Vibrational levels v = 0 to 4 of ¹⁵N¹²⁷I

The ³Σ⁻ state of ¹⁵N¹²⁷I, not rotating and with electron spin ignored, is modelled in cm⁻¹ on the whole line by

H = −4.536 d²/dx² + V, V = 18550y² + 800y³ − 100y⁴ − 800y⁵ + 400y⁶, y = 1 − e⁻ˣ < 1.

Here x = 1.9(r − 1.983) for a bond length r in Å, and the reduced mass 13.415 u gives the kinetic coefficient K = 4.536. V was fitted to CCSD(T)/def2-TZVPP energies from 1.75 to 2.36 Å (rms error 1 cm⁻¹ about its unrounded minimum) and made to keep a single well outside that range; the rounded numbers define H.

Enclose the eigenvalues E₀ < … < E₄. Could a single Morse curve have these 5 levels? All claims are about this model, not about experiment.

Bounds, including derived ones and any figure marked "at least", are rounded outwards (lower ones down, upper ones up). Unless stated otherwise, widths and differences come from the printed numbers.

A lower bound on E₄ from a trial function needs one on E₅ first. The Morse curve M = 18480(y + 0.003)² − 14 lies under V, since V − M ≈ 13.83 − 110.9y + 70y² + 800y³ − 100y⁴ − 800y⁵ + 400y⁶ is never negative for y ≤ 1 (Sturm's theorem). Its levels, 580.7891(v + ½) − 4.536(v + ½)² − 14, are lower bounds by the min–max principle: E₀ ≥ 275.2, E₁ ≥ 846.9, E₂ ≥ 1409.6, E₃ ≥ 1963.1, E₄ ≥ 2507.6 and E₅ ≥ 3043.1.

As trial functions take φ_v = exp(−(63.6 − v)x − 64e⁻ˣ) L_v^(127.2 − 2v)(128e⁻ˣ), with L a Laguerre polynomial. They are the eigenfunctions of a Morse curve close to 18579(y + 0.00156)², and their mean energies ε and variances σ² are rational. Kato's inequalities, ε − σ²/(β − ε) ≤ E_v ≤ ε + σ²/(ε − α) for E_(v−1) ≤ α < ε < β ≤ E_(v+1), pass each level's best bound so far to its neighbour. Going down, the first step is 2523.4006 − 56.28/(3043.1 − 2523.4006) for E₄. Going up from E₀ ≤ 288.993, the first step is 860.5230 + 27.04/571.53 for E₁.

v | ε | σ² | lower | upper
0 | 288.9928 | 14.26 | 288.967 | 288.993
1 | 860.5230 | 27.04 | 860.474 | 860.571
2 | 1423.4536 | 23.25 | 1423.411 | 1423.495
3 | 1977.7555 | 27.44 | 1977.705 | 1977.805
4 | 2523.4006 | 56.28 | 2523.292 | 2523.504

Lehmann's method uses all functions at once: if (H − λ)(H − 3043.1) is negative on a j-dimensional space, at least j levels lie between λ and 3043.1, and as at most 5 lie below that, E_(5−j) > λ. Take exp(−(59.6 + k)x − 64e⁻ˣ) for k = 0, …, N − 1, which span φ₀ to φ₄ at N = 5. With Ritz values from above, the widths, in parts per million of the fundamental (571.6 cm⁻¹), are as follows. The first row is the table above, and the others are taken before rounding. Only the first row's time includes optimizing the exponents.

functions | E₀ | E₁ | E₂ | E₃ | E₄ | time
one each | 45 | 170 | 150 | 170 | 370 | 500 ms
N = 5 | 0.029 | 1.5 | 14 | 38 | 170 | 8 ms
N = 9 | <0.001 | <0.001 | <0.001 | 0.0020 | 0.051 | 10 ms
N = 13 | <0.001 | <0.001 | <0.001 | <0.001 | <0.001 | 10 ms

Combining the same 5 functions divides the width by 1600 for E₀, and by 2.2 for E₄. For v = 1 and 2, ε is provably below E_v (by up to 0.0050), so the mean alone would have been a false upper bound. The best of these enclosures for ¹⁵N¹²⁷I, rounded outwards, are:

v | E_v | E_v − 2E_(v−1) + E_(v−2)
0 | [288.96996, 288.96997] | –
1 | [860.52648, 860.52649] | –
2 | [1423.45856, 1423.45857] | [−8.62446, −8.62442]
3 | [1977.74348, 1977.74349] | [−8.64718, −8.64714]
4 | [2523.35858, 2523.35859] | [−8.66984, −8.66980]

A Morse spectrum has equal second differences, so these levels are not one. Extrapolating it from the lowest three gives 6E₂ − 8E₁ + 3E₀ for v = 4. That lies in [2523.44932, 2523.44949], and is too high by at least 0.090 cm⁻¹.

Gaps and ratios use the printed bounds unless stated. Intermediate decimals and uncertified values are each rounded from full precision.